Whole electrons as constraints: F₂⁺ as its bond stretches, (9e, 6o)

The bond length is set to r = 1.28, 2.6, 3.2 and 4.1 Å. At each point H is the Coulomb Hamiltonian of 9 electrons in the 6 active orbitals of a ²B₁g CASSCF/cc-pVDZ solution, with 4 inner orbitals (2 ag, 2 b₁u) kept full. The orbitals are instead those of ²B₂g at 1.28 Å. This finite model is defined by its integrals in double precision, and its lower bounds say nothing about the continuum.

The active orbitals are rotated to diagonalize their Löwdin population on one side of the bond, A (F1), assigned to A if that exceeds ½, and made natural within each side. At 4.1 Å, A has orbitals 1, 2 and 3 of these (D2h labels; each is a mixture of the two symmetries shown):
1 (ag/b₁u): F1 2pσ
2 (b₂g/b₃u): F1 2pπ
3 (b₃g/b₂u): F1 2pπ
4 (ag/b₁u): F2 2pσ
5 (b₂g/b₃u): F2 2pπ
6 (b₃g/b₂u): F2 2pπ

E(r) is H's lowest doublet eigenvalue, in millihartree (mEh) from −198.225 hartree, and the stretching energy is E(4.1 Å) − E(1.28 Å). Do the density-matrix lower bounds share out fractions of an electron, and what does it buy to forbid that?

Energy bounds are rounded outwards (lower ones down, upper ones up). The gaps and percentages that follow come from the printed numbers, and are rounded up where marked ≤.

⟨H⟩ is linear in the one- and two-electron density matrices (the moments), so its minimum under conditions that every state obeys is a lower bound, here certified in interval arithmetic. The minimizing moments are called the optimum. With annihilators a, occupations n = a†a and their total N, ⟨B†B⟩ ≥ 0 for any linear combination B of monomials aa (D), a†a† (Q) or a†a (G). For aaa (T1) or a†aa (T2), the three-electron terms cancel in ⟨B†B + BB†⟩ ≥ 0. With S_z = S = 1/2, the sum rules are ⟨X(N↑ − 5)⟩ = ⟨X(N↓ − 4)⟩ = ⟨XS₊⟩ = 0 for X = 1 or a†a.

A count K, meaning a sum of occupations with integer coefficients, has integer eigenvalues, so ⟨(K − j)(K − j − 1)⟩ ≥ 0 for every whole j. This cut is linear in the moments. It says that if ⟨K⟩ has the fractional part f, then K's variance is at least f(1 − f), where G only asks for 0.

Full CI gives a numerically exact trial state Ψ, and a stretching energy of 105.409 mEh. Each lower bound below is followed by its gap to the trial energy, as a share of that. N_A counts the active electrons on A, and is listed by its mean and variance (rounded and uncertified). A ! marks a variance that no state could have.
r | E ≤ | N_A in Ψ | E ≥ by DQG | its N_A | E ≥ by DQG+T1+T2 | its N_A
1.28 Å | 0.181 | 4.500, 0.382 | −7.71 (7.5%) | 4.500, 0.339 | −1.388 (1.5%) | 4.500, 0.362
2.6 Å | 94.660 | 4.500, 0.250 | −42.1 (130%) | 4.500, 0.000 ! | −42.1 (130%) | 4.500, 0.000 !
3.2 Å | 104.001 | 4.500, 0.250 | −49.2 (145%) | 4.500, 0.000 ! | −49.1 (145%) | 4.500, 0.000 !
4.1 Å | 105.590 | 4.500, 0.250 | −56.9 (154%) | 4.500, 0.000 ! | −56.9 (154%) | 4.500, 0.000 !
So at 4.1 Å, DQG and DQG+T1+T2 share the charge between the sides as no state or mixture of states could.

At 4.1 Å, Ψ has the leading weights |221112⟩ 0.500, |112221⟩ 0.500 (digits are occupations), and the mean occupations 1.50, 1.50, 1.50, 1.50, 1.50, 1.50. The DQG optimum has 2.00, 1.26, 1.24, 2.00, 1.26, 1.24. Another doublet lies within 1 mEh of Ψ, so a difference in occupations need not be an error. A search over coefficients 0 and ±1 now adds, at first one at a time, cuts that are violated by over 0.001 (n with no arrow counts both spins). Each line describes the optimum under the cuts above it, only the first few are shown, and a sum marked ≈ was taken before rounding. From DQG, each line's cut is the best of up to six tried, except an opening one for N_A.

From DQG, where E ≥ −56.9:
K = N_A = n₁ + n₂ + n₃ has the mean 2.000 + 1.264 + 1.236 ≈ 4.500 and, from its terms' variances and covariances, the variance 0.000 + 0.194 + 0.181 + 2(0.000 + 0.000 − 0.187) ≈ 0.000, below 0.500×0.500 = 0.250 (in Ψ, 4.500 and 0.250). Imposing ⟨(K − 4)(K − 5)⟩ ≥ 0 gives E ≥ 105.564, with 99.98% of the gap closed.

From DQG+T1+T2, where E ≥ −56.9:
K = N_A = n₁ + n₂ + n₃ has the mean 4.500 and the variance 0.000, below 0.500×0.500 = 0.250 (in Ψ, 4.500 and 0.250). Imposing ⟨(K − 4)(K − 5)⟩ ≥ 0 gives E ≥ 105.589, with 99.999% of the gap closed.

At 2.6 Å, the orbitals are 1 [F1 2pσ, ag/b₁u], 2 [F1 2pπ, b₂g/b₃u], 3 [F1 2pπ, b₃g/b₂u], 4 [F2 2pσ, ag/b₁u], 5 [F2 2pπ, b₂g/b₃u] and 6 [F2 2pπ, b₃g/b₂u], with the first 3 on A. Ψ has the leading weights |212121⟩ 0.249, |112221⟩ 0.249, |221112⟩ 0.249, |121212⟩ 0.249, and the mean occupations 1.50, 1.50, 1.50, 1.50, 1.50, 1.50. The DQG optimum has 2.00, 1.25, 1.25, 2.00, 1.25, 1.25. Another doublet lies within 1 mEh of Ψ, so a difference in occupations need not be an error.

From DQG, where E ≥ −42.1:
K = N_A = n₁ + n₂ + n₃ has the mean 1.999 + 1.251 + 1.251 ≈ 4.500 and, from its terms' variances and covariances, the variance 0.001 + 0.188 + 0.188 + 2(−0.001 − 0.001 − 0.187) ≈ 0.000, below 0.500×0.500 = 0.250 (in Ψ, 4.500 and 0.250). Imposing ⟨(K − 4)(K − 5)⟩ ≥ 0 gives E ≥ 94.564, with 99.9% of the gap closed.
K = n₂↓ + n₃↓ − n₄↑ has the mean 0.4994 and the variance 0.2473, below 0.4994×0.5006 = 0.2500 (in Ψ, 0.5000 and 0.2500). Imposing ⟨K(K − 1)⟩ ≥ 0 gains next to nothing.

From DQG+T1+T2, where E ≥ −42.1:
K = N_A = n₁ + n₂ + n₃ has the mean 4.500 and the variance 0.000, below 0.500×0.500 = 0.250 (in Ψ, 4.500 and 0.250). Imposing ⟨(K − 4)(K − 5)⟩ ≥ 0 gives E ≥ 94.659, with 99.999% of the gap closed.

The lower bounds after up to 13 such cuts each (at most 12 a round), with the share of each gap that the cut for N_A alone closes, and that all of them close (– if the search found none violated by over 0.001 at the start, or there was no gap):
r | DQG and cuts | N_A alone | all cuts | DQG+T1+T2 and cuts | N_A alone | all cuts
1.28 Å | −7.70 (7.5%) | – | 0.1% | −1.388 (1.5%) | – | –
2.6 Å | 94.595 (0.062%) | 99.9% (E ≥ 94.564) | 99.95% | 94.659 (≤ 0.00095%) | 99.999% (E ≥ 94.659) | 99.999%
3.2 Å | 103.874 (0.12%) | 99.9% (E ≥ 103.838) | 99.9% | 104.000 (≤ 0.00095%) | 99.999% (E ≥ 104.000) | 99.999%
4.1 Å | 105.564 (0.025%) | 99.98% (E ≥ 105.564) | 99.98% | 105.589 (≤ 0.00095%) | 99.999% (E ≥ 105.589) | 99.999%

At 4.1 Å, DQG with cuts (0.9 s, the whole search included) is tighter than DQG+T1+T2 without (2.2 s). In this orbital space the stretching energy is at least −56.9 − 0.181 = −57.081 mEh by DQG, and at least 105.589 − 0.181 = 105.408 by DQG+T1+T2 and cuts.